# Onsager's bound, improved by the squares of the random-phase approximation: 3 electrons in 4 orbitals of CSe⁺ at 1.60 Å

CSe⁺, with its nuclei 1.60 Å apart along z. We keep 3 electrons in 4 localized ROHF/def2-TZVP orbitals of the doublet, and freeze the other 36. Filled in the mean field: 1 = π(C–Se). Half filled: 2 = sp(C). Empty: 3 = π*(C–Se), 4 = σ*(C–Se).

H = Σ h_pq E_pq + ½ Σ (pq|rs) (E_pq E_rs − δ_qr E_ps), where E_pq = a†_p↑ a_q↑ + a†_p↓ a_q↓. It is defined by these rounded integrals, in millihartree, with h_pq = h_qp and (pq|rs) = (qp|rs) = (rs|pq). Any others are zero.
h11 = −1501, h22 = −1614, h33 = −1317, h44 = −995, h13 = −139, h24 = −3
(11|11) = 415, (11|22) = 368, (11|33) = 401, (11|44) = 406, (22|22) = 646, (22|33) = 451, (22|44) = 403, (33|33) = 443, (33|44) = 408, (44|44) = 466
(12|12) = 16, (13|13) = 115, (14|14) = 25, (23|23) = 41, (24|24) = 39, (34|34) = 28
(11|13) = 15, (11|24) = 5, (22|13) = 135, (22|24) = −84, (33|13) = 72, (33|24) = −22, (44|13) = 30, (44|24) = −5
(12|14) = 7, (12|23) = 21, (13|24) = −43, (14|23) = 2, (23|34) = 11

Proved bounds are rounded outwards, the gaps between them come from the printed numbers, and a number after “at most” is rounded up. Means, estimates and other approximate numbers below are rounded one at a time, so a list of them can miss its exact total in the last digit, and one that shows as zero may just be small. The bounds and gains that are used to compare choices come from unrounded coefficients, so a proof with rounded ones can differ from them. Choices that are combined are tuned again together, so their gains do not simply add.

The aim is to bound the lowest energy E of 3 electrons from below, by writing H as nonnegative operators plus a one-electron operator. Write E12 for E_pq with p = 1 and q = 2, n1 = E11, T12 = E12 + E21 and |A|² = A†A.

## The repulsion as a sum of squares

Measure the densities from their mean-field values: δn1 = n1 − 2, δn2 = n2 − 1, δn3 = n3 and δn4 = n4. Let X_pq be δn_p for p = q and T_pq for p < q, and W = ½ Σ (pq|rs) X_pq X_rs, summed over p ≤ q and r ≤ s. Then H − W = Σ h_pq E_pq + J − S. Here J is the mean field's Hartree potential less its Hartree energy, and S = ½ Σ (pr|rq) E_pq is the self-interaction:
J = −1889 + 1198 n1 + 1382 n2 + 1253 n3 + 1215 n4 + 165 T13 − 74 T24
S = 285.5 n1 + 371 n2 + 313.5 n3 + 279 n4 + 54 T13 − 35.5 T24

Completing the square in each X in turn (a Cholesky factorization) writes W as a sum of squares of Hermitian operators, whose weights are all positive: δn1 208, δn2 160, δn3 14, δn4 31, T12 8.0, T13 26, T14 11, T23 5.5, T24 6.4, T34 8.5. Dropping W, as Onsager did, leaves
H ≥ −1889 − 588.5 n1 − 603 n2 − 377.5 n3 − 59 n4 − 28 T13 − 41.5 T24
A one-electron operator is least when the lowest eigenvectors of its matrix are filled with two electrons each. Its eigenvalues, rounded down, are −606.2, −592.2, −373.9 and −55.9, so E ≥ −1889 − 2·606.2 − 592.2 = −3693.6. Here and below, weights and slacks are shown rounded, but the weights' signs and the bounds on the eigenvalues were checked in exact arithmetic.

## A trial state

H is small enough to diagonalize numerically, so we use the ground state and its energy to choose a short trial state, allowing up to seven configurations and 26 determinants in all. For an upper bound, mix these configurations, where |2↑00⟩ means a†_1↑ a†_1↓ a†_2↑ acting on the vacuum, and so on:
φ1 = |2↑00⟩
φ2 = |0↑20⟩
φ3 = |↑↓↑0⟩ − |↓↑↑0⟩
φ4 = |↑0↓↑⟩ − |↓0↑↑⟩
φ5 = |0↑02⟩
The determinant |2↑00⟩ has the energy −2·1501 − 1614 + 415 + 2·368 − 16 = −3481. By the Slater–Condon rules, the lower triangle of ⟨φi|H + 3481|φj⟩ is
φ1: 0
φ2: 115, 537
φ3: 31, −89, 414
φ4: −88, −86, 35, 1943
φ5: 25, 28, 0, −2, 1110
Take ψ = 50 φ1 − 11 φ2 − 5 φ3 + 2 φ4 − φ5. Then ⟨ψ|H + 3481|ψ⟩ = −83973 and ⟨ψ|ψ⟩ = 2680, so E ≤ −3481 − 83973/2680 ≤ −3512.3.

## Where the slack is

Dropping W treats every X as if it could stay at zero. But in |2↑00⟩ a transition density T_ia, from an orbital i to an emptier orbital a, has ⟨T_ia²⟩ = n_i − n_a, so the loss should be near ½ Σ (n_i − n_a)(ia|ia) = 0.5·16 + 115 + 25 + 0.5·41 + 0.5·39 = 188. The bounds are in fact about 181.3 apart, of which ⟨W⟩ in ψ is 135.4, and 45.9 is the one-electron operator's mean in ψ above its minimum.

## Squares that nearly vanish on the ground state

The de-excitation E_ia gives zero on the mean-field state, so a square built around it wastes little. With a little T_ia added, w E_ia + c T_ia = (w + c) E_ia + c E_ai has the form of an annihilation operator of the random-phase approximation. For any C = Σ c_pq X_pq and w > 0,
|w E_ia + C|²/w = w E_ai E_ia + ½ (T_ia C + C T_ia) + C²/w + ½ [E_ai − E_ia, C].
The two middle terms come out of W. The commutator is a one-electron operator, by [E_pq, E_rs] = δ_qr E_ps − δ_ps E_rq. The first term has to be paid for by the gap between the two orbitals' levels, which are the coefficients of n_i and n_a in the bound on H above. The operator E_ai E_ia is at most 2, and vanishes if a is empty or i is full, so for any split w = u + v with u, v ≥ 0,
2u (2 − n_i) + 2v n_a − w E_ai E_ia ≥ 0.
Subtracting this from H raises level i by 2u and lowers level a by 2v. For an estimate take C = c T_ia alone. It uses up the term ½ K T_ia² of W, where K = (ia|ia), when c + c²/w = K/2, and its commutator c (n_a − n_i) then gains c for each electron that i has more than a. The levels meet when 2w + 2c reaches their gap Δ, which gives c = KΔ/(2K + 2Δ).

| excitation i → a | K | Δ | c | w | estimated gain |
| --- | --- | --- | --- | --- | --- |
| 1 → 2 | 16 | −14.5 | none | none | none |
| 1 → 3 | 115 | 211 | 37.2 | 68 | 74 |
| 1 → 4 | 25 | 529.5 | 12 | 253 | 24 |
| 2 → 3 | 41 | 225.5 | 17.3 | 95 | 17 |
| 2 → 4 | 39 | 544 | 18 | 254 | 18 |

Excitations that share an orbital have to share its distance from the Fermi level, so begin with the best set that share none, leaving out any that gains under a tenth as much as the largest. That is 1 → 3 and 2 → 4, for an estimated gain of 92. Once T_ia² is used up, W can stay positive only if its other terms with T_ia go too. So each further X_pq enters C with about (ia|pq)/(1 + 2c/w), less whatever any other squares already take of that coupling. Since all the levels have to fit around one Fermi level, we take w and its split into u and v from a numerical optimization of every coefficient, and then tune them to suit this rule for C.

For 1 → 3 take u = 0 and v = 50:
100 n3 − 50 E31E13 ≥ 0
|50 E13 + C13|²/50 ≥ 0, with C13 = 33.4 T13 + 7 δn1 + 53 δn2 + 30 δn3 + 13 δn4 − 9.5 T24
½ [E31 − E13, C13] = −33.4 n1 + 33.4 n3 − 11.5 T13

For 2 → 4 take u = 8 and v = 180:
32 − 16 n2 + 360 n4 − 188 E42E24 ≥ 0
|188 E24 + C24|²/188 ≥ 0, with C24 = 16.2 T24 + 7 δn1 − 54 δn2 − 9 δn3 − 17.8 T13
½ [E42 − E24, C24] = −16.2 n2 + 16.2 n4 − 27 T24

Subtract all these nonnegative operators from H. An exact Cholesky factorization confirms that what remains of W is still a sum of squares. Its terms in the T_ia² are roughly
8.0 T12² + 0.10 T13² + 13 T14² + 21 T23² + 0.099 T24²
Dropping it leaves
H ≥ −1921 − 555.1 n1 − 570.8 n2 − 510.9 n3 − 435.2 n4 − 16.5 T13 − 14.5 T24
Its eigenvalues, rounded down, are −572.4, −560.6, −505.5 and −433.7, so E ≥ −1921 − 2·572.4 − 560.6 = −3626.4.

The lower bound is at most 114.1 below the upper bound. Evaluating each nonnegative part in ψ shows where that slack lies.

| part | slack |
| --- | --- |
| the bound on E31E13 | 5.9 |
| the square for 1 → 3 | 12.3 |
| the bound on E42E24 | 16.8 |
| the square for 2 → 4 | 2.0 |
| what remains of W | 49.8 |
| the one-electron part | 27.3 |

## What to add next

- A square for another excitation takes its exchange integral out of W, but competes for the same gaps.
- The bound on E_ai E_ia is loose when both electrons have moved from i to a. Squares of pair operators can put that slack to use. A plain square leaves a loss of K − 2c = K²/(K + Δ), which is roughly twice the pair's true correlation energy, so they should win back about half of that.
- Any sum q of the δn is an integer, so q(q + 1) ≥ 0 and q(q − 1) ≥ 0. Subtracting a multiple of the first spends some of W to lower those orbitals' levels, and of the second to raise them, which can leave more room for u and v.
- A leftover term in T_ia lets the one-electron part mix i and a without paying any repulsion. Centring the squares on another density adds that density's potential, which can cancel the term.

With every coefficient optimized numerically, the inequalities used so far would give about −3621.2. The table has a selection of candidates. The last column is how much each candidate would add to that, optimized in the same way (computed, not proved).

| candidate | evidence | gain |
| --- | --- | --- |
| a square for 1 → 2 | what remains of W's T12² term is 8 in ψ, and level 2 is now 16 below level 1 | 0.9 |
| a square for 1 → 4 | what remains of W's T14² term is 23 in ψ, and level 4 is now 120 above level 1 | 8.1 |
| a square for 2 → 3 | what remains of W's T23² term is 21 in ψ, and level 3 is now 60 above level 2 | 17.1 |
| pair squares for 1 → 3 | ½ K²/(K + Δ) ≈ 20.3 | 7.0 |
| a downward shift of levels 1 and 3 | now at −555 and −511 | 23.6 |
| an upward shift of levels 1 and 3 | now at −555 and −511 | 0.0 |
| a downward shift of level 2 | now at −571 | 0.0 |
| an upward shift of level 2 | now at −571 | 24.7 |
| new centres | T13 has the coefficient −17, and level 3 is now 44 above level 1 | 40.4 |

Go through the best candidates in order of gain, keeping each that still adds enough to those already kept, up to three now and two more in a second and last round. What counts as enough is set afresh in each round, from its best gain and the distance to the upper bound. Take new centres and a square for 2 → 3, for a bound of about −3573.6. We also tried an upward shift of level 2 and a downward shift of levels 1 and 3, each on top of the first, but the gains were only 1.1 and 1.2.

After that the others would add: a square for 1 → 2, 0.9; a square for 1 → 4, 17.6; pair squares for 1 → 3, 10.6; a downward shift of levels 1 and 3, 0.1; an upward shift of levels 1 and 3, 0.0; a downward shift of level 2, 0.0; an upward shift of level 2, 0.0.

Take a square for 1 → 4 and pair squares for 1 → 3 as well, for a bound of about −3546.0.

## The improved proof

Start again from Onsager's form of H, with new weights and with operators D in place of the C. The weights are found as before, and the D follow the same rule as the C. With that rule and the rounding, the proof can fall short of the optimized bound.

With the pair operator P_p = a_p↓ a_p↑, the bound on E_ai E_ia still holds after subtracting 2u |P_i†|² + 2v |P_a|². Put in their place 2u |P_i† + t P_a†|² + 2v |P_a + t P_i|², which nearly vanish if −t is near the amplitude for moving the pair from i to a. Since 2 (P_a†P_i + P_i†P_a) = T_ia² − 2 E_ai E_ia + n_a − n_i, 2|P_i|² ≤ n_i and 2|P_a†|² ≤ 2 − n_a, that gives
2u (2 − n_i) + 2v n_a + ½ s (T_ia² + n_a − n_i) + u t² (2 − n_a) + v t² n_i − w E_ai E_ia ≥ 0,
where s = 2 (u + v) t and w = u + v + s. We round u t² and v t² up.

For 1 → 3 take u = 0, v = 48 and s = 28, so that t ≈ 0.29:
−9.9 n1 + 110 n3 + 14 T13² − 76 E31E13 ≥ 0
|76 E13 + D13|²/76 ≥ 0, with D13 = 30.1 T13 + 9 δn1 + 70 δn2 + 40 δn3 + 17 δn4 − 14 T24
½ [E31 − E13, D13] = −30.1 n1 + 30.1 n3 − 15.5 T13

For 2 → 4 take u = 0 and v = 164:
328 n4 − 164 E42E24 ≥ 0
|164 E24 + D24|²/164 ≥ 0, with D24 = 15.4 T24 + 7 δn1 − 49 δn2 − 6 δn3 + δn4 − 15.1 T13
½ [E42 − E24, D24] = −15.4 n2 + 15.4 n4 − 25 T24

For 2 → 3 take u = 0 and v = 12:
24 n3 − 12 E32E23 ≥ 0
|12 E23 + D23|²/12 ≥ 0, with D23 = 10.7 T23 + 7 T12 + 0.1 T14 + 4 T34
½ [E32 − E23, D23] = −10.7 n2 + 10.7 n3 + 3.5 T13 − 2 T24

For 1 → 4 take u = 0 and v = 56:
112 n4 − 56 E41E14 ≥ 0
|56 E14 + D14|²/56 ≥ 0, with D14 = 10.5 T14 + 5 T12 + 1.2 T23
½ [E41 − E14, D14] = −10.5 n1 + 10.5 n4 + 2.5 T24

To recentre, replace each X by X − x in the D and in what remains of W, and each E_ia in its square by E_ia − x_ia/2. These squares stay nonnegative, and the commutators don't change. The x are tuned numerically along with the weights, and x_ia tends to have the opposite sign to the leftover coefficient of T_ia:
−0.3 for δn1, 0.14 for δn2, 0.14 for δn3, 0.02 for δn4, 0.02 for T13, 0.26 for T24
The old squares minus the new ones is linear in the X, and joins the one-electron part. It is Σ (pq|rs) x_pq (X_rs − ½ x_rs) + ½ Σ (w − 2s) x_ia (T_ia − ½ x_ia). That comes to
−23.7952 − 7.12 n1 + 32.1 n2 + 8.74 n3 + 0.36 n4 + 16.4 T13 + 14.16 T24

Subtract all these nonnegative operators from H. An exact Cholesky factorization confirms that what remains of W is still a sum of squares. Its terms in the T_ia² are roughly
3.5 T12² + 0.089 T13² + 0.030 T14² + 0.23 T23² + 0.075 T24²
Dropping it leaves
H ≥ −1912.7952 − 545.12 n1 − 544.8 n2 − 543.56 n3 − 524.54 n4 + 0.4 T13 − 2.84 T24
Its eigenvalues, rounded down, are −545.3, −545.2, −543.5 and −524.2, so E ≥ −1912.7952 − 2·545.3 − 545.2 = −3548.5952.

The lower bound is at most 36.3 below the upper bound. Evaluating each nonnegative part in ψ shows where that slack lies.

| part | slack |
| --- | --- |
| the bound on E31E13 | 1.9 |
| the square for 1 → 3 | 3.1 |
| the bound on E42E24 | 0.7 |
| the square for 2 → 4 | 3.8 |
| the bound on E32E23 | 2.0 |
| the square for 2 → 3 | 9.7 |
| the bound on E41E14 | 0.3 |
| the square for 1 → 4 | 3.4 |
| what remains of W | 10.4 |
| the one-electron part | 1.0 |

## Result

So, rounding outwards, −3548.6 ≤ E ≤ −3512.3 is proved for this Hamiltonian. The window is 36.3 millihartree wide, against the 31.3 by which the upper bound lies below the mean-field determinant. Diagonalizing in floating point gives E ≈ −3512.9, which isn't part of the proof.

# The same method for one C≡C bond of phenylacetylene with its C1–C2 bond stretched to 2.15 Å

Phenylacetylene (C₈H₆, SMILES C#Cc1ccccc1, with its heavy atoms numbered from the left), with its C1–C2 bond stretched from 1.20 to 2.15 Å. It lies in the yz plane. We keep 6 electrons in 6 localized RHF/6-31G orbitals, and freeze the other 48. Filled in the mean field: 1 = σ(C1–C2), 2 = πy(C1–C2), 3 = πx(C1–C2). Empty: 4 = πy*(C1–C2), 5 = πx*(C1–C2), 6 = σ*(C1–C2).

H = Σ h_pq E_pq + ½ Σ (pq|rs) (E_pq E_rs − δ_qr E_ps), where E_pq = a†_p↑ a_q↑ + a†_p↓ a_q↓. It is defined by these rounded integrals, in units of 5 millihartree, with h_pq = h_qp and (pq|rs) = (qp|rs) = (rs|pq). Any others are zero.
h11 = −508, h22 = −408, h33 = −395, h44 = −408, h55 = −388, h66 = −456, h16 = −3, h24 = −1, h35 = −2
(11|11) = 102, (11|22) = 78, (11|33) = 75, (11|44) = 83, (11|55) = 80, (11|66) = 105, (22|22) = 76, (22|33) = 67, (22|44) = 79, (22|55) = 71, (22|66) = 84, (33|33) = 70, (33|44) = 71, (33|55) = 73, (33|66) = 81, (44|44) = 88, (44|55) = 78, (44|66) = 89, (55|55) = 83, (55|66) = 85, (66|66) = 117
(12|12) = 8, (13|13) = 8, (14|14) = 6, (15|15) = 6, (16|16) = 32, (23|23) = 3, (24|24) = 33, (25|25) = 2, (26|26) = 5, (34|34) = 3, (35|35) = 28, (36|36) = 5, (45|45) = 3, (46|46) = 7, (56|56) = 6
(11|16) = −6, (11|24) = −6, (11|35) = −5, (22|16) = 2, (22|24) = 3, (22|35) = 3, (33|16) = 3, (33|24) = 3, (33|35) = 4, (44|16) = −5, (44|24) = −5, (44|35) = −4, (55|16) = −6, (55|24) = −6, (55|35) = −6, (66|16) = 5, (66|24) = 4, (66|35) = 4
(12|14) = −3, (12|46) = 7, (13|15) = −3, (13|56) = 7, (14|26) = 5, (14|46) = −2, (15|36) = 5, (15|56) = −2, (16|24) = 25, (16|35) = 24, (23|45) = 3, (24|35) = 25, (25|34) = 2

The aim is to bound the lowest energy E of 6 electrons from below, by writing H as nonnegative operators plus a one-electron operator.

## The repulsion as a sum of squares

Measure the densities from their mean-field values: δn1 = n1 − 2, δn2 = n2 − 2, δn3 = n3 − 2, δn4 = n4, δn5 = n5 and δn6 = n6. Then H − W = Σ h_pq E_pq + J − S.
J = −1376 + 510 n1 + 442 n2 + 424 n3 + 466 n4 + 448 n5 + 540 n6 − 2 T16 + 4 T35
S = 81 n1 + 63.5 n2 + 58.5 n3 + 70 n4 + 64 n5 + 86 n6 − 2.5 T16 − 2.5 T24 − 2.5 T35

With exact Coulomb integrals W would be a sum of squares, but with these rounded ones, completing squares in the order δn1, δn2, δn3, δn4, δn5, δn6, T12, T13, T14, T15, T16, T23, T24, T25, T26 gives the last of them the weight −0.064. A numerical search for a cheap repair leads us to add 0.75 T12² + 0.75 T13² + 0.25 T45² + 0.25 T56² to W, and take it off again with T12² ≤ 8 − 2 n1 − 2 n2, T13² ≤ 8 − 2 n1 − 2 n3, T45² ≤ 2 n4 + 2 n5 and T56² ≤ 2 n5 + 2 n6. These hold because T_pq² is at most 0, 1, 4, 1 and 0 when orbitals p and q hold 0, 1, 2, 3 and 4 electrons.

Completing the square in each X in turn (a Cholesky factorization) writes W as a sum of squares of Hermitian operators, whose weights are all positive: δn1 51, δn2 8.2, δn3 4.6, δn4 2.8, δn5 2.6, δn6 3.8, T12 4.8, T13 4.8, T14 2.5, T15 2.5, T16 3.2, T23 1.5, T24 3.7, T25 1.0, T26 0.026, T34 0.50, T35 2.0, T36 0.026, T45 0.25, T46 0.50, T56 0.25. Dropping W, as Onsager did, leaves
H ≥ −1388 − 76 n1 − 28 n2 − 28 n3 − 12.5 n4 − 5 n5 − 2.5 n6 − 2.5 T16 + 1.5 T24 + 4.5 T35
Its eigenvalues, rounded down, are −76.09, −28.85, −28.15, −12.36, −4.16 and −2.42, so E ≥ −1388 − 2·76.09 − 2·28.85 − 2·28.15 = −1654.18.

## A trial state

H is small enough to diagonalize numerically, so we use the ground state and its energy to choose a short trial state, allowing up to seven configurations and 26 determinants in all. For an upper bound, mix these configurations, where |↑↓2↑0↓⟩ means a†_1↑ a†_2↓ a†_3↑ a†_3↓ a†_4↑ a†_6↓ acting on the vacuum, and so on:
φ1 = |222000⟩
φ2 = |202200⟩
φ3 = |220020⟩
φ4 = |↑↓2↑0↓⟩ − |↑↓2↓0↑⟩ − |↓↑2↑0↓⟩ + |↓↑2↓0↑⟩
φ5 = |↑2↓0↑↓⟩ − |↑2↓0↓↑⟩ − |↓2↑0↑↓⟩ + |↓2↑0↓↑⟩
φ6 = |022002⟩
φ7 = |2↑↓↑↓0⟩ − |2↑↓↓↑0⟩ − |2↓↑↑↓0⟩ + |2↓↑↓↑0⟩
The determinant |222000⟩ has the energy −2·508 − 2·408 − 2·395 + 102 + 76 + 70 + 4·78 + 4·75 + 4·67 − 2·8 − 2·8 − 2·3 = −1532. By the Slater–Condon rules, the lower triangle of ⟨φi|H + 1532|φj⟩ is
φ1: 0
φ2: 33, 52
φ3: 28, 0, 69
φ4: −60, −22, 0, 384
φ5: −58, 0, −20, 38, 418
φ6: 32, 0, 0, −22, −20, 179
φ7: −54, −38, −38, 20, 22, 0, 140
Take ψ = 100 φ1 − 31 φ2 − 21 φ3 + 9 φ4 + 8 φ5 − 13 φ6 + 11 φ7. Then ⟨ψ|H + 1532|ψ⟩ = −454472 and ⟨ψ|ψ⟩ = 12635, so E ≤ −1532 − 454472/12635 ≤ −1567.96.

## Where the slack is

Dropping W treats every X as if it could stay at zero. But in |222000⟩ a transition density T_ia, from an orbital i to an emptier orbital a, has ⟨T_ia²⟩ = n_i − n_a, so the loss should be near ½ Σ (n_i − n_a)(ia|ia) = 6 + 6 + 32 + 33 + 2 + 5 + 3 + 28 + 5 = 120. The bounds are in fact about 86.22 apart, of which ⟨W⟩ in ψ is 71.98, and 13.82 is the one-electron operator's mean in ψ above its minimum. Making W positive costs 0.41. Rounding accounts for the remaining 0.01.

## Squares that nearly vanish on the ground state

| excitation i → a | K | Δ | c | w | estimated gain |
| --- | --- | --- | --- | --- | --- |
| 1 → 4 | 6 | 63.5 | 2.74 | 29.0 | 5.5 |
| 1 → 5 | 6 | 71 | 2.77 | 32.7 | 5.5 |
| 1 → 6 | 32 | 73.5 | 11.15 | 25.6 | 22.3 |
| 2 → 4 | 33 | 15.5 | 5.27 | 2.5 | 10.5 |
| 2 → 5 | 2 | 23 | 0.9 | 10.6 | 1.8 |
| 2 → 6 | 5 | 25.5 | 2.1 | 10.7 | 4.2 |
| 3 → 4 | 3 | 15.5 | 1.26 | 6.5 | 2.5 |
| 3 → 5 | 28 | 23 | 6.3 | 5.2 | 12.6 |
| 3 → 6 | 5 | 25.5 | 2.1 | 10.7 | 4.2 |

Excitations that share an orbital have to share its distance from the Fermi level, so begin with the best set that share none, leaving out any that gains under a tenth as much as the largest. That is 1 → 6, 2 → 4 and 3 → 5, for an estimated gain of 45.4. Once T_ia² is used up, W can stay positive only if its other terms with T_ia go too. So each further X_pq enters C with about (ia|pq)/(1 + 2c/w), less whatever any other squares already take of that coupling.

For 1 → 6 take u = 22 and v = 4:
88 − 44 n1 + 8 n6 − 26 E61E16 ≥ 0
|26 E16 + C16|²/26 ≥ 0, with C16 = 10.64 T16 − 2.7 δn1 + 0.7 δn2 + 1.2 δn3 − 2.3 δn4 − 2.6 δn5 + 2.4 δn6 + 10.14 T24 + 9.73 T35
½ [E61 − E16, C16] = −10.64 n1 + 10.64 n6 − 2.55 T16

For 2 → 4 take u = 1.5 and v = 1.3:
6 − 3 n2 + 2.6 n4 − 2.8 E42E24 ≥ 0
|2.8 E24 + C24|²/2.8 ≥ 0, with C24 = 4.16 T24 − 0.8 δn1 + 0.4 δn2 + 0.2 δn3 − 0.7 δn4 − 0.6 δn5 + 0.3 δn6 + 1.09 T16 + 2.06 T35
½ [E42 − E24, C24] = −4.16 n2 + 4.16 n4 + 0.55 T24

For 3 → 5 take u = 1.1 and v = 2.9:
4.4 − 2.2 n3 + 5.8 n5 − 4 E53E35 ≥ 0
|4 E35 + C35|²/4 ≥ 0, with C35 = 4.27 T35 − 0.6 δn1 + 0.6 δn2 + 0.9 δn3 − 0.4 δn4 − δn5 + 0.6 δn6 + 1.5 T16 + 2.94 T24
½ [E53 − E35, C35] = −4.27 n3 + 4.27 n5 + 0.95 T35

Subtract all these nonnegative operators from H. An exact Cholesky factorization confirms that what remains of W is still a sum of squares. Its terms in the T_ia² are roughly
3.0 T14² + 3.0 T15² + 0.019 T16² + 0.044 T24² + 1.0 T25² + 2.5 T26² + 1.5 T34² + 0.015 T35² + 2.5 T36²
Dropping it leaves
H ≥ −1486.4 − 21.36 n1 − 20.84 n2 − 21.53 n3 − 19.26 n4 − 15.07 n5 − 21.14 n6 + 0.05 T16 + 0.95 T24 + 3.55 T35
Its eigenvalues, rounded down, are −23.1, −21.38, −21.29, −21.13, −18.82 and −13.51, so E ≥ −1486.4 − 2·23.1 − 2·21.38 − 2·21.29 = −1617.94.

The lower bound is at most 49.98 below the upper bound.

| part | slack |
| --- | --- |
| the bound on E61E16 | 2.49 |
| the square for 1 → 6 | 7.49 |
| the bound on E42E24 | 0.69 |
| the square for 2 → 4 | 4.72 |
| the bound on E53E35 | 0.63 |
| the square for 3 → 5 | 5.20 |
| making W positive | 0.41 |
| what remains of W | 23.07 |
| the one-electron part | 5.27 |
| rounding of the total and of the rows above | 0.01 |

## What to add next

With every coefficient optimized numerically, the inequalities used so far would give about −1617.35. The table has a selection of candidates. Of the other excitations, we try only the five with the largest estimated gains. The last column is how much each candidate would add to that, optimized in the same way (computed, not proved).

| candidate | evidence | gain |
| --- | --- | --- |
| a square for 1 → 4 | what remains of W's T14² term is 5.2 in ψ, and level 4 is now 2.1 above level 1 | 1.89 |
| a square for 1 → 5 | what remains of W's T15² term is 5.5 in ψ, and level 5 is now 6.3 above level 1 | 1.96 |
| a square for 2 → 6 | what remains of W's T26² term is 4.3 in ψ, and level 6 is now 0.3 below level 2 | 2.18 |
| a square for 3 → 4 | what remains of W's T34² term is 2.5 in ψ, and level 4 is now 2.3 above level 3 | 0.51 |
| a square for 3 → 6 | what remains of W's T36² term is 4.5 in ψ, and level 6 is now 0.4 above level 3 | 2.19 |
| pair squares for 1 → 6 | ½ K²/(K + Δ) ≈ 4.85 | 2.02 |
| pair squares for 2 → 4 | ½ K²/(K + Δ) ≈ 11.23 | 1.70 |
| pair squares for 3 → 5 | ½ K²/(K + Δ) ≈ 7.69 | 1.91 |
| an upward shift of levels 1 and 6 | now at −21.4 and −21.1 | 0.00 |
| a downward shift of levels 2 and 4 | now at −20.8 and −19.3 | 0.00 |
| new centres | T35 has the coefficient 3.6, and level 5 is now 6.5 above level 3 | 6.10 |

Take new centres, for a bound of about −1611.25.

After that the others would add: a square for 1 → 4, 2.34; a square for 1 → 5, 2.33; a square for 2 → 6, 1.95; a square for 3 → 4, 0.80; a square for 3 → 6, 2.10; pair squares for 1 → 6, 2.33; pair squares for 2 → 4, 1.46; pair squares for 3 → 5, 1.60; an upward shift of levels 1 and 6, 0.00; a downward shift of levels 2 and 4, 0.00. None of these is much more than a tenth of the distance to the upper bound, so stop there.

## The improved proof

Start again from Onsager's form of H, with new weights and with operators D in place of the C.

For 1 → 6 take u = 23.1 and v = 3.5:
92.4 − 46.2 n1 + 7 n6 − 26.6 E61E16 ≥ 0
|26.6 E16 + D16|²/26.6 ≥ 0, with D16 = 10.5 T16 − 2.7 δn1 + 0.6 δn2 + 1.1 δn3 − 2.2 δn4 − 2.5 δn5 + 2.3 δn6 + 9.67 T24 + 9.08 T35
½ [E61 − E16, D16] = −10.5 n1 + 10.5 n6 − 2.5 T16

For 2 → 4 take u = 2.1 and v = 1.8:
8.4 − 4.2 n2 + 3.6 n4 − 3.9 E42E24 ≥ 0
|3.9 E24 + D24|²/3.9 ≥ 0, with D24 = 4.75 T24 − 0.9 δn1 + 0.5 δn2 + 0.2 δn3 − 0.8 δn4 − 0.8 δn5 + 0.4 δn6 + 1.42 T16 + 2.3 T35
½ [E42 − E24, D24] = −4.75 n2 + 4.75 n4 + 0.65 T24

For 3 → 5 take u = 1.7 and v = 5.3:
6.8 − 3.4 n3 + 10.6 n5 − 7 E53E35 ≥ 0
|7 E35 + D35|²/7 ≥ 0, with D35 = 5.39 T35 − 0.8 δn1 + 0.8 δn2 + 1.2 δn3 − 0.6 δn4 − 1.3 δn5 + 0.8 δn6 + 2.39 T16 + 4.13 T24
½ [E53 − E35, D35] = −5.39 n3 + 5.39 n5 + 1.25 T35

To recentre, replace each X by X − x in the D and in what remains of W, and each E_ia in its square by E_ia − x_ia/2. The x are tuned numerically along with the weights, and x_ia tends to have the opposite sign to the leftover coefficient of T_ia:
−0.1 for δn1, −0.3 for δn2, −0.2 for δn3, 0.28 for δn4, 0.2 for δn5, 0.1 for δn6, 0.08 for T16, 0.12 for T24, −0.16 for T35
The old squares minus the new ones is linear in the X, and joins the one-electron part. It is Σ (pq|rs) x_pq (X_rs − ½ x_rs) + ½ Σ w x_ia (T_ia − ½ x_ia). That comes to
−5.5824 + 0.74 n1 + 0.76 n2 + 0.94 n3 + 2.58 n4 + 2.8 n5 + 1.96 n6 + 0.084 T16 − 0.906 T24 − 3.24 T35

Subtract all these nonnegative operators from H. An exact Cholesky factorization confirms that what remains of W is still a sum of squares. Its terms in the T_ia² are roughly
3.0 T14² + 3.0 T15² + 0.022 T16² + 0.013 T24² + 1.0 T25² + 2.5 T26² + 1.5 T34² + 0.0038 T35² + 2.5 T36²
Dropping it leaves
H ≥ −1501.1824 − 18.56 n1 − 18.29 n2 − 18.27 n3 − 18.27 n4 − 18.19 n5 − 18.04 n6 + 0.084 T16 − 0.056 T24 + 0.01 T35
Its eigenvalues, rounded down, are −18.58, −18.34, −18.28, −18.23, −18.19 and −18.03, so E ≥ −1501.1824 − 2·18.58 − 2·18.34 − 2·18.28 = −1611.5824.

The lower bound is at most 43.63 below the upper bound.

| part | slack |
| --- | --- |
| the bound on E61E16 | 2.54 |
| the square for 1 → 6 | 6.63 |
| the bound on E42E24 | 0.97 |
| the square for 2 → 4 | 4.11 |
| the bound on E53E35 | 1.10 |
| the square for 3 → 5 | 4.77 |
| making W positive | 0.41 |
| what remains of W | 22.88 |
| the one-electron part | 0.21 |
| rounding of the total and of the rows above | 0.01 |

## Result

So, rounding outwards, −1611.59 ≤ E ≤ −1567.96 is proved for this Hamiltonian. The window is 43.63 wide (about 218 millihartree), against the 35.96 by which the upper bound lies below the mean-field determinant. Diagonalizing in floating point gives E ≈ −1578.07, which isn't part of the proof.